Sharing the kinetic energy among the terms of the potential 10 ln r + √r + r^(3/2) in four dimensions

In the continuum in four dimensions, H = −∇² + V(r) (ħ = 1, mass ½), with V(r) = 10 ln r + √r + r^(3/2). Bound the lowest level E for ℓ = 0, ℓ = 2 and ℓ = 4 by splitting H into three one-term problems. Errors, in brackets, are relative to the kinetic energy.

Bounds are rounded outwards (lower ones down, upper ones up), and the scaled levels ε are rounded down. Errors come from the printed numbers.

Give each term a share x of T = −∇². The lowest level of a sum is at least the sum of the lowest levels, which by scaling are 10[ε − ½ ln(10/x)] for 10 ln r, x^(1/5) ε for √r and x^(3/7) ε for r^(3/2). Each ε is the level for coefficients of unit size. It depends on λ, where the centrifugal term is (λ² − ¼)/r². Validated node counts bound ε from below. The best shares make ⟨T⟩ equal in the pieces' own ground states. Next, λ²/r² can have its own shares y, so that a piece's kinetic part is proportional to x(−d²/dr² − 1/(4r²)) + yλ²/r², and its own λ is λ√(y/x). The best y make the pieces agree on ⟨1/r²⟩ too. Moments are uncertified, as is a piece's slack, which is its energy in the true state minus its lowest level. Errors are measured from the middle of the true level's interval.

For ℓ = 0, λ = 1, and the true level has 4.009789 < E < 4.009790, ⟨T⟩ ≈ 5.77 and ⟨1/r²⟩ ≈ 3.30. With ε = 1.38618, 2.08626 and 3.49335, equal shares give −3.144 + 1.675 + 2.182, or E ≥ 0.71 (57%), and ⟨T⟩ ≈ 15.0, 1.00 and 2.80. Shares 0.8678, 0.0376 and 0.0946 give 1.6399 + 1.0824 + 1.2716, or E ≥ 3.993 (0.29%), with ⟨T⟩ ≈ 5.76, 5.76 and 5.76, and ⟨1/r²⟩ ≈ 3.34, 3.18 and 2.96. With both kinds of share:
term | x | y | own λ | ε | level | ⟨1/r²⟩ | share of slack
10 ln r | 0.839 | 0.8892 | 1.0295 | 1.40314 | 1.64075 | 3.30 | 17%
√r | 0.041 | 0.0349 | 0.92262 | 2.05009 | 1.08226 | 3.30 | 2%
r^(3/2) | 0.12 | 0.0759 | 0.79530 | 3.17568 | 1.27997 | 3.30 | 81%
This sums to E ≥ 4.0029 (0.12%), so y removes 59% of the error. The radial function exp(−½(r/b)²) has ⟨H⟩ ≈ 2/b² + 2.11392 + 10 ln b + 1.133√b + 1.60836b^(3/2). At b = 0.589 that is 5.765 − 3.179 + 0.870 + 0.727, so E ≤ 4.19 (3.1%). The radial function exp(−½(r/b)^1.5) has ⟨H⟩ ≈ 1.0386412/b² + 5.21177 + 10 ln b + 1.32928√b + 2.666667b^(3/2). At b = 0.424 that is 5.777419 − 3.368448 + 0.865564 + 0.736237, so E ≤ 4.01078 (0.017%).

For ℓ = 2, λ = 3, and the true level has 13.406928 < E < 13.406929, ⟨T⟩ ≈ 6.72 and ⟨1/r²⟩ ≈ 0.594. With ε = 2.15784, 2.81186 and 6.4089, equal shares give 4.572 + 2.257 + 4.002, or E ≥ 10.83 (38%), and ⟨T⟩ ≈ 15.0, 1.35 and 5.15. Shares 0.7449, 0.0451 and 0.21 give 8.5929 + 1.5130 + 3.2833, or E ≥ 13.389 (0.27%), with ⟨T⟩ ≈ 6.71, 6.71 and 6.70, and ⟨1/r²⟩ ≈ 0.602, 0.589 and 0.567. With both kinds of share:
term | x | y | own λ | ε | level | ⟨1/r²⟩
10 ln r | 0.662 | 0.7647 | 3.2243 | 2.21648 | 8.589426 | 0.595
√r | 0.048 | 0.0443 | 2.8821 | 2.77661 | 1.512736 | 0.594
r^(3/2) | 0.29 | 0.191 | 2.4347 | 5.61216 | 3.301636 | 0.594
This sums to E ≥ 13.4037 (0.048%), so y removes 82% of the error. The radial function r² exp(−½(r/b)^1.5) has ⟨H⟩ ≈ 1.6820772/b² + 10.515379 + 10 ln b + 1.710815√b + 5.333333b^(3/2). At b = 0.5 that is 6.728309 + 3.583907 + 1.209729 + 1.885618, so E ≤ 13.40757 (0.0095%).

For ℓ = 4, λ = 5, and the true level has 19.506620 < E < 19.506621, ⟨T⟩ ≈ 7.71 and ⟨1/r²⟩ ≈ 0.266. With ε = 2.58871, 3.33036 and 9.1124, equal shares give 8.881 + 2.673 + 5.691, or E ≥ 17.24 (29%), and ⟨T⟩ ≈ 15.0, 1.60 and 7.32. Shares 0.6491, 0.0469 and 0.304 give 12.2133 + 1.8060 + 5.4702, or E ≥ 19.489 (0.23%), with ⟨T⟩ ≈ 7.70, 7.70 and 7.71, and ⟨1/r²⟩ ≈ 0.270, 0.266 and 0.260. With both kinds of share:
term | x | y | own λ | ε | level | ⟨1/r²⟩
10 ln r | 0.542 | 0.6653 | 5.5396 | 2.67898 | 12.214428 | 0.266
√r | 0.048 | 0.0467 | 4.9318 | 3.31464 | 1.805862 | 0.266
r^(3/2) | 0.41 | 0.288 | 4.1906 | 8.03688 | 5.484508 | 0.267
This sums to E ≥ 19.5047 (0.025%), so y removes 89% of the error. The radial function r⁴ exp(−½(r/b)^1.6) has ⟨H⟩ ≈ 2.8649061/b² + 12.167234 + 10 ln b + 1.8500716√b + 6.587288b^(3/2). At b = 0.609 that is 7.724597 + 7.207864 + 1.443767 + 3.130636, so E ≤ 19.50687 (0.0032%).